Ground-state bootstrap of a double well coupled to three harmonic modes

On the whole of ℝ⁴, with ħ = 1, H = ½(p_x² + p_y² + p_z² + p_w²) + V and
  V = 0.5(x² − 3)² + 0.5y² + 0.5x²y² + z² + 3x²z² + (w − x²/2)².
Bound the ground energy E₀ on both sides.

Bounds, including derived ones, are rounded outwards (lower ones down, upper ones up). Widths and growth factors come from the printed numbers.

Expanded, V = 0.75x⁴ + 0.5x²y² + 3x²z² − x²w − 3x² + 0.5y² + z² + w² + 4.5. The ground state is invariant under z → −z, y → −y and x → −x. The partial derivatives of V are
  V_x = 3x³ + xy² + 6xz² − 2xw − 6x
  V_y = x²y + y
  V_z = 6x²z + 2z
  V_w = −x² + 2w
Stationarity, ⟨[H, O]⟩ = 0, gives
  O = xp_x: ⟨p_x²⟩ = 3⟨x⁴⟩ + ⟨x²y²⟩ + 6⟨x²z²⟩ − 2⟨x²w⟩ − 6⟨x²⟩
  O = yp_y: ⟨p_y²⟩ = ⟨x²y²⟩ + ⟨y²⟩
  O = zp_z: ⟨p_z²⟩ = 6⟨x²z²⟩ + 2⟨z²⟩
  O = wp_w: ⟨p_w²⟩ = −⟨x²w⟩ + 2⟨w²⟩
  O = p_w: −⟨x²⟩ + 2⟨w⟩ = 0
So E₀ = ⟨ε⟩, with ε = 2.25x⁴ + 1.5x²y² + 9x²z² − 2.5x²w − 6x² + y² + 2z² + 2w² + 4.5.

Every state has ⟨O†O⟩ ≥ 0, and the ground state also has ⟨O†[H, O]⟩ ≥ 0, as O cannot lower its energy. For O = ∂_x + W, with a polynomial W, these are ⟨P⟩ ≥ 0 and ⟨N⟩ ≥ 0, where
  P = xV_x + W² − W_x, N = ½V_xx − 2WV_x + 0.5|∇W|², and likewise in the other variables.

From below:
  O = ∂_x + 0.2x: P₁ = 3x⁴ + x²y² + 6x²z² − 2x²w − 5.96x² − 0.2
  O = ∂_y + y: P₂ = x²y² + 2y² − 1
  O = ∂_z + 1.4z: P₃ = 6x²z² + 3.96z² − 1.4
  O = ∂_w + 1.4w − 0.7x²: P₄ = 0.49x⁴ − 2.96x²w + 3.96w² − 1.4
  ε − 0.5P₁ − 0.5P₂ − 0.5P₃ − 0.5P₄ = 0.505x⁴ + 0.5x²y² + 3x²z² − 0.02x²w − 3.02x² + 0.02z² + 0.02w² + 6.5
This equals 1.8 + 0.5x²y² + 0.02z² + 3x²z² + vᵀGv, where the positive pivots of G's Gaussian elimination show that it is a sum of squares:
  v = (w, x², 1), G = [0.02, −0.01, 0; −0.01, 0.505, −1.51; 0, −1.51, 4.7], pivots ≈ 0.020, 0.50, 0.14
Hence E₀ ≥ 1.8.

From above:
  O = ∂_x + 2.4x: N₅ = −14.4x⁴ − 4.8x²y² − 28.8x²z² + 9.6x²w + 33.3x² + 0.5y² + 3z² − w − 0.12
  O = ∂_y + 1.4y: N₆ = −2.8x²y² + 0.5x² − 2.8y² + 1.48
  O = ∂_z + 2.7z: N₇ = −32.4x²z² + 3x² − 10.8z² + 4.645
  O = ∂_w + 1.4w: N₈ = 2.8x²w − 5.6w² + 1.98
  −ε − 0.16N₅ − 0.39N₆ − 0.23N₇ − 0.36N₈ − 0.08V_w = 0.054x⁴ + 0.36x²y² + 3.06x²z² − 0.044x²w − 0.133x² + 0.012y² + 0.004z² + 0.016w² − 6.83915
This equals −7.1 + 0.012y² + 0.36x²y² + 0.004z² + 3.06x²z² + vᵀGv:
  v = (w, x², 1), G = [0.016, −0.022, 0; −0.022, 0.054, −0.0665; 0, −0.0665, 0.26085], pivots ≈ 0.016, 0.024, 0.075
Hence E₀ ≤ 7.1.

Give weight 1 to x, y and z and weight 2 to w and each momentum. Both conditions, for all O up to a total weight, and stationarity, for products of two such O, form a semidefinite program in the moments. Its least and greatest ⟨H⟩ bound E₀, and its duals are checked exactly. The width between the bounds is relative to the zero-point energy, E₀ − min V ≈ 5.39.

constraints | free moments | lower | upper | width | seconds
⟨V⟩ with position moments only | 14 | 0 | none | — | 0.07
weight 2, without ⟨O†[H, O]⟩ ≥ 0 | 13 | 1.95 | none | — | 0.1
weight 2 (15 operators) | 13 | 1.95 | 6.83 | 0.91 | 0.2
weight 3 (40 operators) | 41 | 5.21 | 6.16 | 0.18 | 0.4
weight 4 (100 operators) | 96 | 5.3869 | 5.444 | 0.011 | 3
weight 5 (216 operators) | 229 | 5.39132 | 5.409 | 0.0033 | 47

Trial states give E₀ ≤ 5.57 (Hartree product) and E₀ ≤ 5.39181 (26 oscillator states a variable). The bootstrap's upper bound passes the first at weight 4.

With constraints left out at weight 4, each bound's distance from the opposite end of the best interval, [5.39132, 5.39181], grows by the factor in brackets:

restriction | lower | upper
momenta appear in no product | 5.02 (×76) | 6.52 (×21)
no product of two momenta | 5.342 (×10) | 5.60 (×4.0)
⟨O†O⟩ only without momenta | 5.14 (×51) | 5.57 (×3.4)
no O of weight 4 acts on x | 5.23 (×33) | 6.02 (×12)
no O of weight 4 acts on y | 5.377 (×3.0) | 5.475 (×1.6)

The same constraints bound other means. The further columns are uncertified.

mean of | certified at weight 4 | a loose optimum at weight 2, without ⟨O†[H, O]⟩ ≥ 0 | Hartree product state
w | [0.876, 0.971] | 1.51 | 0.92
x² | [1.75, 1.95] | 3.014 | 1.83
y² | [0.300, 0.315] | 0.50 | 0.30
z² | [0.146, 0.158] | 0.35 | 0.14
w² | [1.23, 1.39] | 2.62 | 1.19
x²y² | [0.499, 0.543] | 0 within 10⁻⁴ | 0.54
z²w² | [0.172, 0.187] | not fixed | 0.17
y²w² | [0.359, 0.395] | not fixed | 0.35
x⁴ | [4.48, 5.12] | 9.083 | 4.54

The loose optimum has ⟨x⁴⟩/⟨x²⟩² = 1.00, as if |x| took a single value, while the true ratio is in [1.17, 1.68]. O = x + 0.08xw − 0.11x³ − 0.01xy² − 0.03xz² has zero mean, ⟨O[H, O]⟩ ≤ 0.1928 and ⟨O²⟩ ≥ 1.137, so E₁ − E₀ ≤ 0.170 (diagonalization gives 0.112). The variance of x is at least 1.75, so the dipole sum rule makes its polarizability at least 4 × 1.75² ≥ 12.250.